Frustrating spins 1/2 on a 12-site fragment of the kagome lattice

All 12 sites have spin s = 1/2. H = Σ J Sᵢ·Sⱼ over 16 bonds:
J = 1 on 1–4, 2–3, 2–6, 3–4, 4–5, 4–7, 6–8, 7–10, 8–9, 9–10, 10–11, 10–12
J = x on 1–5, 3–7, 7–9, 11–12
As x rises from 0, bound the first point x* at which the ground state's total spin changes.

Bounds are rounded outwards (lower ones down, upper ones up), and the intercepts and slopes of the states' lines are rounded up. Percentages come from the printed bounds.

Write H = A + xB. For x ≤ 0, Lieb–Mattis applies to the sublattices {1,3,5,6,7,9,11,12} and {2,4,8,10}, of spins 8×1/2 = 4 and 4×1/2 = 2, so S = 2. Let E be the lowest energy with S = 2, and F that of the other 6 sectors. Certified diagonalization (<0.1 s) gives, at x = 0:
S | multiplets | energy ≥ | slope ⟨B⟩ ≤
0 | 132 | −4.179 | 0.826
1 | 297 | −4.513 | 0.834
2 | 275 | −4.726 | 0.860
3 | 154 | −3.808 | 0.953
4 | 54 | −2.079 | 0.959
5 | 11 | 0.310 | 0.976
The one sector left out has energy ≥ 2.999.

Split B into solvable pieces, with S(…) summing spins:
  S₇·S(3,9) ≥ −(1/2)×(1 + 1) = −1
  S₁·S₅ ≥ −(1/2)×(1/2 + 1) = −0.75; likewise S₁₁·S₁₂
So B ≥ −1 − 2×0.75 = −2.5. By Weyl, F ≥ −4.513 − 2.5x while E's state at x = 0 gives E ≤ −4.725 + 0.86x, so x* ≥ 0.212/3.36 ≥ 0.0630.

E and F are concave, so they lie above their chords and below their states' lines ⟨A⟩ + x⟨B⟩. The spin holds while one of E's lines is under F's chords, and has changed once one of F's lines is under E's chords. A coarse scan first finds the spin changed at x = 1, so start there.
x = 1: E ≥ −4.039 with line −4.37 + 0.332x, and F ≥ −4.828 (S = 0) with line −3.528 − 1.298x.
  −4.725 + 0.86x minus F's chord is −0.212 at 0 and 0.963 at 1, so x* ≥ 1×0.212/1.175 ≥ 0.18.
  −3.528 − 1.298x minus E's chord is 1.198 at 0 and −0.787 at 1, so x* ≤ 1×1.198/1.985 ≤ 0.61.
x = 0.5: E ≥ −4.322 with line −4.687 + 0.732x, and F ≥ −4.274 (S = 1) with line −4.179 − 0.188x.
  [0, 0.5] is safe: at worst, at 0.5, −4.321 < −4.274.
  −4.687 + 0.732x minus F's chord is −0.047 at 0.5 and 0.873 at 1, so x* ≥ 0.5 + 0.5×0.047/0.92 ≥ 0.525.
  −4.179 − 0.188x minus E's chord is 0.049 at 0.5 and −0.328 at 1, so x* ≤ 0.5 + 0.5×0.049/0.377 ≤ 0.565.
x = 0.58: E ≥ −4.265 with line −4.667 + 0.694x, and F ≥ −4.311 (S = 0) with line −3.628 − 1.176x.
  −4.667 + 0.694x minus F's chord is −0.046 at 0.5 and 0.04652 at 0.58, so x* ≥ 0.5 + 0.08×0.046/0.09252 ≥ 0.539.
  −4.179 − 0.188x minus E's chord is 0.049 at 0.5 and −0.02304 at 0.58, so x* ≤ 0.5 + 0.08×0.049/0.07204 ≤ 0.555.
x = 0.55: E ≥ −4.286 with line −4.6757 + 0.7087x, and F ≥ −4.2835 (S = 1) with line −4.1627 − 0.2195x.
  [0.5, 0.55] is safe: at worst, at 0.55, −4.285 < −4.284.
  −4.6757 + 0.7087x minus F's chord is −0.002415 at 0.55 and 0.046346 at 0.58, so x* ≥ 0.55 + 0.03×0.002415/0.048761 ≥ 0.5514.
  −4.1627 − 0.2195x minus E's chord is 0.002575 at 0.55 and −0.02501 at 0.58, so x* ≤ 0.55 + 0.03×0.002575/0.027585 ≤ 0.5529.

So 0.5514 ≤ x* ≤ 0.5529. The width is 0.27% of the lower end, and Weyl's bound reached 11% of that end. Classical spins start to cant near 0.500. Further diagonalization finds a ground state with S = 1 at x = 0.554; S = 0 at x = 1, 1.5 and 2; S = 1 at x = 3, 5 and 10.